Cutting planes from counting electrons and coupling spins: the valence electrons of NO⁻ at 2.35 Å

NO⁻, with its nuclei 2.35 Å apart along z. We keep 12 electrons in 8 atom-centred combinations of ROHF/cc-pVDZ orbitals of the triplet, and freeze the other 4. They are 1 = p(N→O), 2 = p(O→N), 3 = s(O), 4 = s(N), 5 = px(O), 6 = py(O), 7 = px(N), 8 = py(N).

H = Σ h_pq E_pq + ½ Σ (pq|rs)(E_pq E_rs − δ_qr E_ps), where E_pq = a_p†a_q + b_p†b_q, and a and b annihilate up and down electrons. Our bounds are for this finite model, defined by these rounded integrals, with h_pq = h_qp, (pq|rs) = (qp|rs) = (rs|pq) and all others zero. Repulsion integrals under 2 were replaced by their mean field. All energies are in millihartree.
h11 = −4411, h22 = −5314, h33 = −5906, h44 = −4640, h55 = −5209, h66 = −5209, h77 = −4217, h88 = −4217, h12 = 92, h13 = −4, h14 = −326, h23 = −223, h24 = 12, h34 = 15, h57 = 15, h68 = 15
(11|11) = 678, (11|22) = 276, (11|33) = 249, (11|44) = 621, (11|55) = 248, (11|66) = 248, (11|77) = 600, (11|88) = 600, (22|22) = 782, (22|33) = 753, (22|44) = 224, (22|55) = 701, (22|66) = 701, (22|77) = 234, (22|88) = 234, (33|33) = 794, (33|44) = 206, (33|55) = 755, (33|66) = 755, (33|77) = 215, (33|88) = 215, (44|44) = 689, (44|55) = 206, (44|66) = 206, (44|77) = 646, (44|88) = 646, (55|55) = 776, (55|66) = 699, (55|77) = 215, (55|88) = 215, (66|66) = 776, (66|77) = 215, (66|88) = 215, (77|77) = 674, (77|88) = 606, (88|88) = 674
(12|12) = 6, (14|14) = 112, (17|17) = 37, (18|18) = 37, (23|23) = 150, (25|25) = 39, (26|26) = 39, (35|35) = 154, (36|36) = 154, (47|47) = 129, (48|48) = 129, (56|56) = 39, (78|78) = 34
(11|12) = −8, (11|13) = −8, (11|14) = 50, (11|23) = 42, (11|24) = 3, (11|34) = −3, (22|12) = −22, (22|14) = 40, (22|23) = 23, (22|24) = −11, (22|34) = −2, (22|57) = −4, (22|68) = −4, (33|12) = −24, (33|14) = 34, (33|23) = −14, (33|24) = −12, (33|34) = −2, (33|57) = −5, (33|68) = −5, (44|12) = −14, (44|13) = −9, (44|14) = −37, (44|23) = 29, (44|24) = 6, (44|57) = −2, (44|68) = −2, (55|12) = −21, (55|14) = 33, (55|23) = 5, (55|24) = −10, (55|34) = −2, (55|57) = −5, (55|68) = −4, (66|12) = −21, (66|14) = 33, (66|23) = 5, (66|24) = −10, (66|34) = −2, (66|57) = −4, (66|68) = −5, (77|12) = −11, (77|13) = −8, (77|14) = 12, (77|23) = 31, (77|24) = 4, (77|34) = −3, (77|57) = −2, (88|12) = −11, (88|13) = −8, (88|14) = 12, (88|23) = 31, (88|24) = 4, (88|34) = −3, (88|68) = −2
(12|14) = 4, (12|23) = 6, (13|23) = −8, (14|23) = 9, (14|24) = −5, (14|34) = −3, (15|25) = −2, (15|47) = 2, (16|26) = −2, (16|48) = 2, (17|25) = 2, (17|35) = 4, (17|47) = 19, (18|26) = 2, (18|36) = 4, (18|48) = 19, (23|34) = −4, (23|57) = 2, (23|68) = 2, (25|35) = 7, (25|47) = 2, (26|36) = 7, (26|48) = 2, (27|35) = 2, (28|36) = 2, (35|37) = −2, (35|47) = 5, (36|38) = −2, (36|48) = 5

How far can a lower bound on the energy E of the lowest triplet be raised by linear inequalities that can be derived by hand, with no new matrix conditions? The variational 2-RDM (two-electron reduced density matrix) lower bound, or bootstrap, is a semidefinite program. Its unknowns are the one- and two-body moments (expectation values), and it minimizes ⟨H⟩ under conditions that the true state meets. The moments that it finds, the minimizer, need not be those of any state. They can be taken real, and averaged over spin rotations and the changes of orbitals' signs that leave H unchanged. For an open shell, averaging over rotations makes the program smaller but the bound weaker. We start with the sum rules ⟨N⟩ = 12, ⟨E_pq N⟩ = 12⟨E_pq⟩ and ⟨S²⟩ = 2, and with ⟨O†O⟩ ≥ 0 for every O that removes two electrons (the P condition), adds two (Q) or moves one (G). At each step we try several further conditions, and keep the cheapest that gains at least half as much as the best.

For orbital 1, say, n1 = E11, m1 = 2 − n1, q1 = n1 − 1, S1 is its spin, and z1 and s1 project on zero and single occupation. A configuration lists the number of electrons in each orbital. The upper bound comes from a truncated configuration-interaction (CI) trial state, here CI with a fixed number of electrons in each group of orbitals (2 in {1,2}, 2 in {3}, 2 in {4}, 3 in {5,7}, 3 in {6,8}), at −32010.898. Its main configurations, with their weights rounded down, are 11222211 69.0%, 20222211 20.3%, 11221221 3.2%, 11222112 3.2%, 02221221 1.3%, 02222112 1.3%. We build several such states with the help of full CI, which is affordable here, and pick one with a small error. Full CI also guides the search, by showing how much is left to gain. Numbers are computed in floating point unless they are called proved. Proved bounds are rounded outwards. Unproved energies and gains can be off by 1 in their last digit, as we round them so that they add up. Working uses the printed numbers, an expectation value given without working uses the unrounded moments, and a 0 may be a small number rounded.

Step 1. P, Q and G give −32070.379, which leaves a gap of 59.481. We show a few of the moments, rounded, in units of 10⁻³. We mostly pick ones that differ a lot from the trial state's, or that a test below depends on.
moment | meaning | trial state | minimizer
m5 | holes in px(O) | 47 | 330
q2 | excess electrons in p(O→N) | −164 | 221
q7 | excess electrons in px(N) | 47 | 184
q8 | excess electrons in py(N) | 47 | 184
m5q8 | holes in px(O) times excess electrons in py(N) | 0 | −50
q2m5 | excess electrons in p(O→N) times holes in px(O) | 13 | 177
E14 | an electron from s(N) to p(N→O) | 0 | 95
Against the trial state, the minimizer changes the terms of H that move no electrons by −70.58. Among the others, it saves most on moving an electron from s(N) to p(N→O) (−13.02), then an electron from s(O) to p(N→O) (−3.92).

To find the numbered tests, we scan thousands of simple inequalities at the minimizer, and pick a few that it breaks, favouring short ones with a large estimated gain. For contrast, we sometimes add one that it meets.

(1) Let F be the part of H on py(O), px(N) and py(N), with the mean field of electrons outside (1 in orbital 1, 1 in orbital 2, 2 in orbital 3, 2 in orbital 4, 2 in orbital 5), which makes h66 = −1152.5, h77 = −1378.5, h88 = −1378.5, h67 = 0, h68 = −9 and h78 = 0.
Diagonalizing it for each number of electrons and spin that can occur there, and rounding down to eighths, shows that F is at least: (0, 0) 0, (1, ½) −1378.875, (2, 0) −2317.625, (2, 1) −2316.625, (3, ½) −2908.5, (3, 3/2) −2907.5, (4, 0) −2804.75, (4, 1) −2857.875, (5, ½) −2523.125, (6, 0) −1619.
With X = n6 + n7 + n8 − 4 and T = S6 + S7 + S8, it follows that F ≥ L = −2804.875 + 193 X + 109 X² − 27 T². This is a subsystem constraint.
As plain numbers, the minimizer has ⟨F⟩ = −2830.41, ⟨X⟩ = 0.0376, ⟨X²⟩ = 0.2068 and ⟨T²⟩ = 1.5235, so ⟨F − L⟩ = −2830.41 + 2804.875 − 193(0.0376) − 109(0.2068) + 27(1.5235) ≈ −14.2, which is impossible. The trial state gives 2.24.

(2) An orbital that is empty or doubly occupied acts as a spin ½ (Anderson's pseudospin), which adding a pair flips. W = ¼[(n5 − 1)(n8 − 1) + (E58² + E85²)] is a product of the pseudospins of px(O) and py(N). It is ¼ or −¾ if neither is singly occupied, and otherwise 0. So W ≤ ¼(1 − s8).
⟨¼(1 − s8) − W⟩ = ⟨¼ − ¼ q8 − ¼ s8 + ¼ m5q8 − ½ E85²⟩ = 250 − ¼(184) − ¼(815) + ¼(−50) − ½(0) = −12.25, which is impossible. The trial state gives 0.1.

(3) X = m5 + m6 − q2, or 5 less the electrons in p(O→N), px(O) and py(O), takes integer values, so X² ≥ X.
⟨X⟩ = ⟨m5 + m6 − q2⟩ = 330 + 330 − 221 = 439
⟨X²⟩ = ⟨1 + m5 + m6 − s2 + 2 z5 + 2 z6 − 2 q2m5 − 2 q2m6 + 2 m5m6⟩ = 1000 + 330 + 330 − 684 + 2(1) + 2(1) − 2(177) − 2(177) + 2(1) = 274
⟨½X(X − 1)⟩ = ½(274) − ½(439) = −82.5, which is impossible. The trial state gives 14.1. Mixing in 82.5/96.6 ≈ 85% of the trial state would repair it, so alone it can close at most that much of the gap.

A triangle inequality says that the probabilities of an occupation pattern on three spin orbitals and of its opposite have a nonnegative sum.
A condition's cost is its number of Lagrange multipliers: one for an equation or inequality, and r(r + 1)/2 for each spin block with r rows, which makes 6304 for P, Q and G. Its gain is the rise in the bound when we add it and solve again.
condition | cost | gain
(1) alone | 1 | 0.466
(2) alone | 1 | 0.076
(3) alone | 1 | 23.462
(1), (2) and (3) | 3 | 23.501
(2) for every choice of orbitals | 56 | 0.130
(3) for every choice of orbitals | 56 | 24.047
all triangle inequalities | 1120 | 0.129
We keep (3) alone, and the gap falls to 36.019.

Step 2.
moment | meaning | trial state | minimizer
m5 | holes in px(O) | 47 | 167
q2 | excess electrons in p(O→N) | −164 | 32
q1q2 | excess electrons in p(N→O) times excess electrons in p(O→N) | −245 | −248
E14 | an electron from s(N) to p(N→O) | 0 | 68
E21 | an electron from p(N→O) to p(O→N) | 690 | 723

(4) X = q1 + q2, the electrons in p(N→O) and p(O→N) less 2, takes integer values, so X² ≥ X.
⟨X⟩ = ⟨q1 + q2⟩ = 89 + 32 = 121
⟨X²⟩ = ⟨2 − s1 − s2 + 2 q1q2⟩ = 2000 − 736 − 687 + 2(−248) = 81
⟨½X(X − 1)⟩ = ½(81) − ½(121) = −20, which is impossible. The trial state gives 0.

condition | cost | gain
(4) alone | 1 | 0.182
(1) alone | 1 | 0.004
(4) for every choice of orbitals | 28 | 0.660
(2) for every choice of orbitals | 56 | 0.115
We keep (4) for every choice of orbitals, and the gap falls to 35.359.

Step 3. The unit is now 10⁻⁴.
moment | meaning | trial state | minimizer
m5 | holes in px(O) | 467 | 1478
q2 | excess electrons in p(O→N) | −1641 | −1
q2m5 | excess electrons in p(O→N) times holes in px(O) | 133 | 796
q2m6 | excess electrons in p(O→N) times holes in py(O) | 133 | 796
E14 | an electron from s(N) to p(N→O) | 0 | 689

(5) X = m3 + m5 + m6 − q2, or 7 less the electrons in p(O→N), s(O), px(O) and py(O), takes integer values, so X² ≥ X.
⟨X⟩ = ⟨m3 + m5 + m6 − q2⟩ = 72 + 1478 + 1478 − (−1) = 3029
⟨X²⟩ = ⟨1 + m3 + m5 + m6 − s2 + 2 z3 + 2 z5 + 2 z6 − 2 q2m3 − 2 q2m5 − 2 q2m6 + 2 m3m5 + 2 m3m6 + 2 m5m6⟩ = 10000 + 72 + 1478 + 1478 − 6944 + 2(25) + 2(18) + 2(18) − 2(64) − 2(796) − 2(796) + 2(4) + 2(4) + 2(28) = 2966
⟨½X(X − 1)⟩ = ½(2966) − ½(3029) = −31.5, which is impossible. The trial state gives 141. So alone it can close at most 31.5/172.5 ≈ 18% of the gap.

(6) Let T = S3 + S8, the spin of s(O) and py(N), and R = S − T. They must couple to spin 1, so T·S = ½(S² + T² − R²) is 0 if T² = 0, and otherwise has these ranges: T² = ¾, −½ to 1; T² = 2, −1 to 2. So 4 T² − 3 T·S ≥ 0.
⟨T²⟩ = ⟨¾ s3 + ¾ s8 + 2 S3·S8⟩ = ¾(23) + ¾(8873) + 2(0) = 6672
⟨T·R⟩ = ⟨S1·S3 + S2·S3 + S3·S4 + S3·S5 + S3·S6 + S3·S7 + S1·S8 + S2·S8 + S4·S8 + S5·S8 + S6·S8 + S7·S8⟩ = −9 + (−6) + (−1) + 0 + 0 + 0 + 1414 + (−1517) + 15 + 152 + (−26) + 1940 = 1962
With T·S = T² + T·R, ⟨4 T² − 3 T·S⟩ = ⟨T² − 3 T·R⟩ = 6672 − 3(1962) = 786, so it holds. The trial state gives 1399.

condition | cost | gain
(5) alone | 1 | 0.637
(1) alone | 1 | 0.000
(6) for every choice of orbitals | 28 | 0.000
(2) for every choice of orbitals | 56 | 0.030
all triangle inequalities | 1120 | 0.000
We keep (5) alone, and the gap falls to 34.722.

One more scan finds no promising inequality that differs much from the earlier tests, so we stop.

Erdahl's T1 condition is ⟨O†O + OO†⟩ ≥ 0 for any sum O of products of three annihilators. The three-body terms cancel. T2 is like T1, but for products of a creator followed by two annihilators. T2′ extends T2 by letting each of its two squares add its own single annihilators, on any of the same orbitals, to O.
These three additions cost 30, and close 42% of the gap. Leaving out each addition in turn would lose 0.000, 0.681 and 0.637. So (3) could now be dropped. For comparison, P, Q and G would leave 59.018 with all of T1 at a cost of 15792, or 50.075 with all of T2′ at a cost of 164856. On top of all of T2′, our inequalities would still gain 23.841, so it doesn't imply them all.

For the member of the multiplet with Sz = S, which S₊ annihilates, instead of the average over rotations, P, Q and G alone would cost 18200 and leave an energy gap of 47.000.

For the conditions that we kept, the Lagrange multipliers write H as a constant plus terms with nonnegative expectation values (a sum-of-squares certificate, too long to print). Rounding them and the trial state, checking in exact arithmetic and rounding the result outwards proves −32045.620 ≤ E ≤ −32010.897.
Evaluating the certificate in the trial state shows where the remaining gap is, rounded so as to add up: 12.992 in Q, 15.148 in G, 0.008 in (4) for every choice of orbitals and 6.574 in (5). The other conditions have under 0.001 each. Full CI gives −32021.704, so 10.806 of the gap is the trial state's own error.